Ground state of 12 particles with the Yukawa repulsion exp(−2r)/r on a prolate spheroid

12 identical classical particles lie on the spheroid ρ² + (z/3)² = 1 (ρ is the distance from the z axis). Each of the 66 pairs adds v = exp(−2r)/r, with r the straight-line distance. Enclose the lowest energy E₀ over all configurations.

Bounds, including the cost of any other n, are rounded outwards (lower ones down, upper ones up). Gaps come from the printed bounds.

The tangent in r² at r = 4.43 gives v ≥ 0.00019002 − 8.0499×10⁻⁶r² (rounded outwards). All points lie in a ball of squared radius 9, so Σ_pairs r² ≤ 1296, and E₀ ≥ 0.002. A regular 12-gon at ρ = 1 has the distances 0.518, 1, 1.414, 1.732, 1.932, 2. Unrounded, they give v = 0.6861, 0.1353, 0.04179, 0.01807, 0.01087, 0.009158, so E₀ ≤ 10.77.

The best of 600 numerical descents (point group D2h), with its particles grouped by place on the meridian, and with distances and energies from the unrounded positions:
particles | ρ | z | azimuths φ (°) | nearest r | Σv within
1 | 0 | 3 | – | 1.445 | 0
2 | 0.801 | 1.797 | 0 180 | 1.445 | 0.0254
2 | 0.957 | 0.866 | 90 270 | 1.557 | 0.0113
2 | 1 | 0 | 0 180 | 1.633 | 0.0092
2 | 0.957 | −0.866 | 90 270 | 1.557 | 0.0113
2 | 0.801 | −1.797 | 0 180 | 1.445 | 0.0254
1 | 0 | −3 | – | 1.445 | 0
Pairs between rows add 0.7055. The total, verified and rounded up, gives E₀ ≤ 0.7881.

Let K(x, x′) = Σ_m K_m(s, s′) cos m(φ − φ′), s being the place on the meridian. If each K_m is a positive semidefinite form in a few functions of s, then Σ_ij K, with i = j included, is a sum of squares. Subtracting it and sharing the one-body terms among the pairs gives E₀ ≥ 66 min [v − 2K(x, x′) + W(x) + W(x′)] with W = −K(x, x)/11. With functions adapted to the trial configuration above, a semidefinite program picks K at sampled positions, and the minimum is then bounded rigorously on small cells that cover all positions. Its dual, the relaxed optimum, is a pair distribution that no configuration need have. The table gives its (uncertified) particle count and mean z in zones cut midway between the rows above. Gaps are relative to 12a|v′(a)| = 1.59, with a = 1.50 the median nearest distance.
functions for m = 0, 1, … | relaxed optimum | lower bound | gap | seconds
5 2 | 1.12 at 2.89, 2.12 at 1.94, 0.44 at 0.86, 4.67 at −0.01, 0.44 at −0.88, 2.11 at −1.95, 1.1 at −2.88 | 0.462 | 21% | 6.5
7 3 1 | 1.27 at 2.82, 0.71 at 1.93, 3.86 at 0.88, 0.3 at 0.09, 3.9 at −0.89, 0.69 at −1.93, 1.27 at −2.82 | 0.612 | 11% | 6.2
9 6 4 1 | 0.99 at 2.99, 2.66 at 1.64, 0.91 at 0.78, 2.87 at ≈0, 0.92 at −0.78, 2.66 at −1.64, 0.99 at −2.99 | 0.7673 | 1.3% | 7.1
12 9 8 5 3 | 0.98 at 2.99, 2.31 at 1.72, 1.51 at 0.86, 2.41 at ≈0, 1.46 at −0.85, 2.35 at −1.71, 0.98 at −2.99 | 0.7819 | 0.39% | 15
13 12 12 10 8 6 3 | 1 at 2.99, 2.14 at 1.75, 1.76 at 0.87, 2.22 at ≈0, 1.73 at −0.87, 2.15 at −1.74, 1 at −2.99 | 0.7847 | 0.21% | 30

Most of the best kernel's gap of 0.0034 is lost in passing from sampled positions to whole cells.

The number n of particles with |z| < 3 cos(3π/16) ≈ 2.494 is 10 in the trial and 10 in the best kernel's relaxed optimum. Once n is fixed, pairs with two, one or no particles there can have separate minima. For n = 10 a new kernel gives 45 × 0.0119581 + 20 × 0.0118897 + 1 × 0.0088284 ≥ 0.7847. One more kernel is made for n = 0 to 9 together and one for n = 11 to 12 together (53 s in all), and each n takes the best bound from any kernel, the earlier ones included:
n | E, at least
0 to 7 | 0.9111
8 | 0.8635
9 | 0.8174
10 | 0.7847
11 | 0.8139
12 | 0.8477
Every ground state thus has n = 10, and any other n costs at least 0.025 more. In all, 0.7847 ≤ E₀ ≤ 0.7881, a gap of 0.21% against the tangent's 49%.